The best shape of cluster for the two-orbital Kanamori model on the sawtooth chain at n = 2

Spin-½ electrons move on an infinite one-dimensional lattice with sites A and B in each cell. Each site i also has a second orbital, labelled i′. Each cell's bonds, with the far end's cell offset in brackets, are of two types:
  α (base): A–A(1), with t = 1, t′ = 0.5
  β (teeth): A–B, B–A(1), with t = 1.5, t′ = 0.75
Coordination numbers are 4 for A, and 2 for B.

  H = Σ_bonds [−t T_ij − t′ T_i′j′] + Σ_sites [U d_i + U₂ d_i′ + U′ n_i n_i′ − J_H(2 S_i·S_i′ + (1/2) n_i n_i′ − P_ii′)],

with T_ij = Σ_σ (c†_iσ c_jσ + h.c.), n_i = n_i↑ + n_i↓, d_i = n_i↑ n_i↓, S_i the spin at i and P_ij = c†_i↑ c†_i↓ c_j↓ c_j↑ + h.c. Here U = 4, U₂ = 4, U′ = 2 and J_H = 1. There are n = 2 electrons per site, or 4 per cell, and e is the ground-state energy per site.

Which of these clusters of four sites gives the highest lower bound on e? Sites are named by position, so B1 is site B of cell 1.
  (a) A0 A1 A2 B2
  (b) B0 A1 A2 B2
  (c) A0 B0 A1 A2
  (d) A0 B0 A1 B1

Bounds are rounded outwards (lower ones down, upper ones up). Gaps come from the printed numbers.

Averaging a ground state over the lattice's symmetries keeps its energy and gives equivalent terms equal means. So if a cluster operator h has the same total coefficient, for each type of term, as one cell of H − μ Σ (n_i + n_i′), then 2e − 4μ = ⟨h⟩, which is at least the lowest level λ of h over all sectors of particle number and Sᶻ. Each bound has its own best μ, and a cluster's means refer to a mixture of the lowest states of h with the right density. A cell has one α bond and two β bonds, so with the sites numbered as listed, equal weights are:
cluster | bonds | shape | weight of a bond (α, β) | of a site (A, B)
(a) | α 12 23, β 34 | path | 1/2, 2 | 1/3, 1
(b) | α 23, β 12 34 | path | 1, 1 | 1/2, 1/2
(c) | α 13 34, β 12 23 | triangle, one dangling site | 1/2, 1 | 1/3, 1
(d) | α 13, β 12 23 34 | triangle, one dangling site | 1, 2/3 | 1/2, 1/2

Upper bounds come from trial states. Uncorrelated sites, filled at random so as to minimize just the on-site terms, have energy 1. A Hartree–Fock state (local spins up to 0.45 per orbital, hardly any net spin) gives e ≤ −0.0677. Matrix-product states of bond dimension 16, 40 and 100 give e ≤ −0.1970, −0.2416 and −0.2525. A gap is the distance from a lower bound to −0.2525, relative to the energy 1 + 0.2525 = 1.2525 gained over the uncorrelated sites.

Each bound is at its best μ. N lists the particle numbers in one optimal mixture, with uncertified probabilities.
cluster | equal weights | optimized weights | gap | N | seconds
(a) | −2.4206 | −1.7952 | 123% | 5 (0.03), 6 (0.09), 7 (0.05), 8 (0.62), 9 (0.14), 10 (0.04), 11 (0.03) | 86
(b) | −1.7915 | −1.7915 | 123% | 8 | 11
(c) | −0.9497 | −0.5843 | 26% | 7 (0.099), 8 (0.850), 10 (0.050), others (0.001) | 110
(d) | −0.7645 | −0.4289 | 14% | 7 (0.04), 8 (0.92), 9 (0.04) | 62

Cluster (d) is best either way. Here a cluster with more bonds always gives the better optimized bound. Reweighting helps (a) most, by 0.6254.

The weights of (a), at μ = 3.5, round to
  h = −T_23 − 0.5 T_2′3′ − 3 T_34 − 1.5 T_3′4′ + P_33′ + P_44′ + 0.03 S_2·S_2′ − 2.03 S_3·S_3′ − 2 S_4·S_4′ − 0.04 d_2 + 4.04 d_3 − 0.02 d_2′ + 4.02 d_3′ + 4 d_4 + 4 d_4′ + 1.5 n_3 n_3′ + 1.5 n_4 n_4′ + 0.03 n_2 − 3.53 n_3 + 0.01 n_2′ − 3.51 n_3′ − 3.5 n_4 − 3.5 n_4′.
With 0, 1, 2, … electrons the lowest levels are about 0.00, −6.59, −11.60, −15.27, −17.594, −17.599, −17.601, −17.601, −17.601, −17.601, −17.601, −17.590, −17.576, −15.25, −11.58, −6.58, 0.00. The proved minimum gives e ≥ [−17.6014 + 3.5 × 4]/2 = −1.8007. A separate certificate, not shown, has less rounded coefficients, and its own minimum over all particle numbers gives −1.7952.

The weights of (c), at μ = 5.03, round to
  h = −0.99 T_13 − 0.01 T_34 − 0.5 T_1′3′ − 1.5 T_12 − 1.5 T_23 − 0.75 T_1′2′ − 0.75 T_2′3′ + 0.5 P_11′ + 0.5 P_33′ + P_22′ − S_1·S_1′ − S_3·S_3′ − 2 S_2·S_2′ + 1.99 d_1 + 2.01 d_3 + 1.99 d_1′ + 2.01 d_3′ + 4 d_2 + 4 d_2′ + 0.75 n_1 n_1′ + 0.75 n_3 n_3′ + 1.5 n_2 n_2′ − 2.51 n_1 − 2.52 n_3 − 2.51 n_1′ − 2.52 n_3′ − 5.03 n_2 − 5.03 n_2′.
The levels are about 0.00, −6.52, −11.77, −16.14, −19.40, −20.71, −21.289, −21.289, −21.289, −21.289, −21.289, −21.257, −20.63, −19.48, −17.57, −15.56, −12.24. The proved minimum gives e ≥ [−21.2887 + 5.03 × 4]/2 ≥ −0.5844. A separate certificate with less rounded coefficients gives −0.5843.

For (d), at μ = 4.32, h is the sum over rows of the coefficient times the average of the operators.
operators | equal share | mean at equal shares (uncertified) | optimized coefficient, rounded
T_ij on β bonds, total −3:
  T_12 | 1/3 | 1.54 | −1.07
  T_23 | 1/3 | 0.60 | −1.48
  T_34 | 1/3 | 1.56 | −0.45
T_i′j′ on β bonds, total −1.5:
  T_1′2′ | 1/3 | 1.30 | −0.55
  T_2′3′ | 1/3 | 0.39 | −0.72
  T_3′4′ | 1/3 | 1.33 | −0.23
d_i on A, total 4:
  d_1 | 1/2 | 0.11 | 0.78
  d_3 | 1/2 | 0.17 | 3.22
d_i′ on A, total 4:
  d_1′ | 1/2 | 0.07 | 0.97
  d_3′ | 1/2 | 0.12 | 3.03
n_i n_i′ on A, total 1.5:
  n_1 n_1′ | 1/2 | 0.86 | 0.3
  n_3 n_3′ | 1/2 | 1.02 | 1.2
S_i·S_i′ on A, total −2:
  S_1·S_1′ | 1/2 | 0.11 | −0.27
  S_3·S_3′ | 1/2 | 0.09 | −1.73
P_ii′ on A, total 1:
  P_11′ | 1/2 | −0.02 | 0.36
  P_33′ | 1/2 | −0.02 | 0.64
d_i on B, total 4:
  d_2 | 1/2 | 0.11 | 3.77
  d_4 | 1/2 | 0.24 | 0.23
d_i′ on B, total 4:
  d_2′ | 1/2 | 0.07 | 3.89
  d_4′ | 1/2 | 0.09 | 0.11
n_i n_i′ on B, total 1.5:
  n_2 n_2′ | 1/2 | 0.86 | 1.55
  n_4 n_4′ | 1/2 | 1.16 | −0.05
S_i·S_i′ on B, total −2:
  S_2·S_2′ | 1/2 | 0.11 | −1.91
  S_4·S_4′ | 1/2 | 0.11 | −0.09
P_ii′ on B, total 1:
  P_22′ | 1/2 | −0.02 | 0.93
  P_44′ | 1/2 | −0.02 | 0.07
n_i on A, total −4.32:
  n_1 | 1/2 | 0.91 | −1.24
  n_3 | 1/2 | 1.01 | −3.08
n_i′ on A, total −4.32:
  n_1′ | 1/2 | 0.97 | −1.18
  n_3′ | 1/2 | 1.04 | −3.14
n_i on B, total −4.32:
  n_2 | 1/2 | 0.91 | −4.48
  n_4 | 1/2 | 1.16 | 0.16
n_i′ on B, total −4.32:
  n_2′ | 1/2 | 0.97 | −4.28
  n_4′ | 1/2 | 1.02 | −0.04
The terms that leave no choice add −T_13 − 0.5 T_1′3′.
The levels are about 0.00, −5.88, −10.56, −14.23, −17.00, −17.75, −18.05, −18.146, −18.147, −18.136, −17.97, −17.64, −16.89, −15.48, −13.40, −10.54, −6.56. The proved minimum gives e ≥ [−18.1469 + 4.32 × 4]/2 ≥ −0.4335. A separate certificate with less rounded coefficients gives −0.4289. Equal weights let ⟨T_34⟩ exceed ⟨T_23⟩ by 0.96, and the optimum brings both to about 1.03.

The gap 0.1764 of (d) splits among the terms of H by the difference of their uncertified means:
term | coefficient per site | mean in the bound | in the best trial state | part of the gap
T_ij on α bonds | −0.5 | 0.5680 | 0.4499 | 0.059
T_i′j′ on α bonds | −0.25 | 0.4029 | 0.1465 | 0.064
T_ij on β bonds | −1.5 | 1.0335 | 1.0370 | −0.005
T_i′j′ on β bonds | −0.75 | 0.7632 | 0.7739 | −0.008
d_i on A | 2 | 0.1220 | 0.1419 | 0.040
d_i′ on A | 2 | 0.0894 | 0.0820 | −0.015
n_i n_i′ on A | 0.75 | 0.9457 | 0.9502 | 0.003
S_i·S_i′ on A | −1 | 0.1188 | 0.1031 | 0.016
d_i on B | 2 | 0.1429 | 0.1714 | 0.057
d_i′ on B | 2 | 0.0811 | 0.0597 | −0.043
S_i·S_i′ on B | −1 | 0.1281 | 0.1169 | 0.011
Three smaller terms, not listed, make up −0.003.

Two shapes can share H, each adding its own λ. Pairing (d) with (c) gains nothing at this precision. No other pair was tried.

Result: −0.4289 ≤ e ≤ −0.2525, a gap of 14%. The lower bound comes from the separate certificate for cluster (d). The best mean-field energy found, −0.0677, is too high by 0.1848 to 0.3612.

With U, U₂, U′ and J_H set to zero, the optimized bounds become (a) −4.7435, (b) −4.7435, (c) −3.3571 and (d) −3.1933, so the lead is unchanged.